Density-matrix conditions for a C₁₀H₈ dication with two triangles in the Hubbard model

The neutral parent is C₁₀H₈, with the SMILES C=CC=CC1=CC1=C1C=C1. Its 10 carbons, numbered in that order, have one π orbital each, and the 11 bonds are 1–2–…–10, 5–7 and 8–10. The Hamiltonian is H = −Σ tᵢⱼhᵢⱼ + U Σ nᵢ↑nᵢ↓, where hᵢⱼ = Σσ (c†ᵢσ cⱼσ + h.c.) hops along a bond. The hopping tᵢⱼ is 1.1 on 1–2, 3–4, 5–6, 7–8 and 9–10, and 0.9 on the other bonds, with U = 1.

We bound E₀, the lowest energy of this finite lattice model with eight π electrons and any spin, by minimizing ⟨H⟩ under conditions that every two-electron density matrix obeys. The dual solutions are verified in interval arithmetic.

Bounds are rounded outwards (lower ones down, upper ones up). Gaps, gains and their percentages come from the printed numbers.

The Hückel levels are −2.442, −1.872, −1.539, −0.770, 0.149, 0.589, 1.100, 1.280, 1.642 and 1.864, so eight free electrons close a shell below a gap of 0.919. The best determinant found gives E₀ ≤ −11.6016 and a Lanczos vector of spin 0 over 44,100 determinants gives E₀ ≤ −11.7540, a correlation energy of 0.1524.

Averaged over spin rotations and the symmetry (9↔10), the one- and two-electron density matrices have 1883 distinct entries, which fix ⟨H⟩ and are tied by ⟨Σnᵢ⟩ = 8 and ⟨c†c(Σnᵢ − 8)⟩ = 0. Condition D asks for ⟨A†A⟩ ≥ 0 for every combination A of products cc, which gives blocks of 55 singlet and 45 triplet pairs. Alone, it lets all 28 electron pairs take the ground state of two electrons with the one-body terms divided by 7. That energy is at least −0.6399 for a singlet and −0.6164 for a triplet, so E₀ ≥ 28×(−0.6399) = −17.9172. This puts 7.01 electrons in one orbital.

Q does the same for c†c†, and G for c†c less a constant, with 100 charge and 100 spin operators. T1 and T2 ask for ⟨A†A + AA†⟩ ≥ 0 with A made of ccc or of c†cc, in which three-electron terms cancel. Here their terms lie on at most two atoms or on one of the 11 connected triples. Symmetry splits the blocks further.

conditions | largest block | seconds | E₀ ≥ | gap/correlation energy
DQ | 46 | 3.6 | −12.182 | 281%
DG | 82 | 9.0 | −11.7810 | 18%
DQG | 82 | 11 | −11.7695 | 10%
DQG + T1 | 92 | 11 | −11.7662 | 8.0%
DQG + T2 terms within a bond | 82 | 11 | −11.7695 | 10%
DQG + T2 terms on any two atoms | 228 | 17 | −11.7641 | 6.6%
DQG + T1 + T2 | 285 | 29 | −11.7588 | 3.1%

The optima found violate the missing conditions by these lowest eigenvalues, for A with a unit vector of coefficients over distinct products of spin orbitals.

optimum | Q (singlet, triplet) | G (charge, spin) | T1 (spin ½, 3/2) | T2 (spin ½, 3/2)
D | −2.9, −2.9 | −6.5, −21 | −2.6, −2.2 | −13, −13
DQ | imposed | −0.093, −0.10 | −0.028, −0.011 | −0.14, −0.098
DG | −0.013, −0.00034 | imposed | −0.0061, −0.00051 | −0.0088, −0.0021
DQG | imposed | imposed | −0.0012, ≈ 0 | −0.0021, −0.0014
DQG + T1 | imposed | imposed | imposed | −0.0016, −0.0012

A most violated T2 operator at the DQG optimum has 6%, 73% and 21% of its weight on one, two and three atoms. Of the 0.0107 that T1 and T2 gain together, T1 alone brings 31% and T2 within bonds 0%. Taking one block out of DQG lowers its unrounded bound by 0.125 for G's spin block, 0.011 for Q's singlets, 0.010 for D's singlets, 0.009 for G's charge block and 0.003 for D's triplets, and by under 0.001 for Q's triplets. Some of the uncertified optimal moments compare with the symmetry-averaged trial state's as follows.

moment | DQ | DQG | all five | trial state
⟨n₁⟩ | 0.938 | 0.943 | 0.945 | 0.946
⟨n₂⟩ | 0.982 | 0.989 | 0.990 | 0.991
⟨n₃⟩ | 0.894 | 0.896 | 0.897 | 0.898
⟨n₄⟩ | 0.984 | 0.997 | 0.998 | 0.999
⟨n₅⟩ | 0.736 | 0.733 | 0.730 | 0.729
⟨n₁↑n₁↓⟩ | 0.111 | 0.169 | 0.172 | 0.173
⟨n₂↑n₂↓⟩ | 0.132 | 0.200 | 0.203 | 0.204
⟨n₃↑n₃↓⟩ | 0.094 | 0.159 | 0.163 | 0.164
⟨n₄↑n₄↓⟩ | 0.138 | 0.206 | 0.209 | 0.211
⟨n₅↑n₅↓⟩ | 0.049 | 0.108 | 0.112 | 0.113
⟨h₁₂⟩ | 1.760 | 1.770 | 1.776 | 1.779
⟨h₂₃⟩ | 0.787 | 0.815 | 0.807 | 0.804
⟨h₃₄⟩ | 1.607 | 1.624 | 1.632 | 1.636
⟨h₄₅⟩ | 0.827 | 0.838 | 0.834 | 0.830
⟨h₅₆⟩ | 1.181 | 1.196 | 1.199 | 1.199
⟨S₁·S₂⟩ | −0.565 | −0.376 | −0.376 | −0.377
⟨S₂·S₃⟩ | −0.126 | −0.082 | −0.075 | −0.074
⟨S₃·S₄⟩ | −0.481 | −0.311 | −0.312 | −0.313
⟨S₄·S₅⟩ | −0.131 | −0.081 | −0.076 | −0.073
natural occupation 3 | 1.974 | 1.985 | 1.985 | 1.985
natural occupation 4 | 1.946 | 1.963 | 1.970 | 1.974
natural occupation 5 | 0.026 | 0.028 | 0.026 | 0.025
natural occupation 6 | 0.026 | 0.014 | 0.014 | 0.013

As U varies, the first three rungs give these lower bounds.

U | best determinant | trial spin | E₀ ≤ | DQ | DG | DQG | last gap/correlation energy
−4 | −20.774 | 0 | −22.459 | −113.235 | −22.729 | −22.662 | 12%
1 | −11.6016 | 0 | −11.7540 | −12.182 | −11.7810 | −11.7695 | 10%
2 | −9.959 | 0 | −10.549 | −11.618 | −10.668 | −10.619 | 12%
4 | −7.311 | 0 | −8.847 | −11.026 | −9.321 | −9.159 | 20%
8 | −4.922 | 0 | −7.105 | −10.577 | −8.287 | −7.962 | 39%
16 | −3.979 | 0 | −5.844 | −10.299 | −7.671 | −7.238 | 75%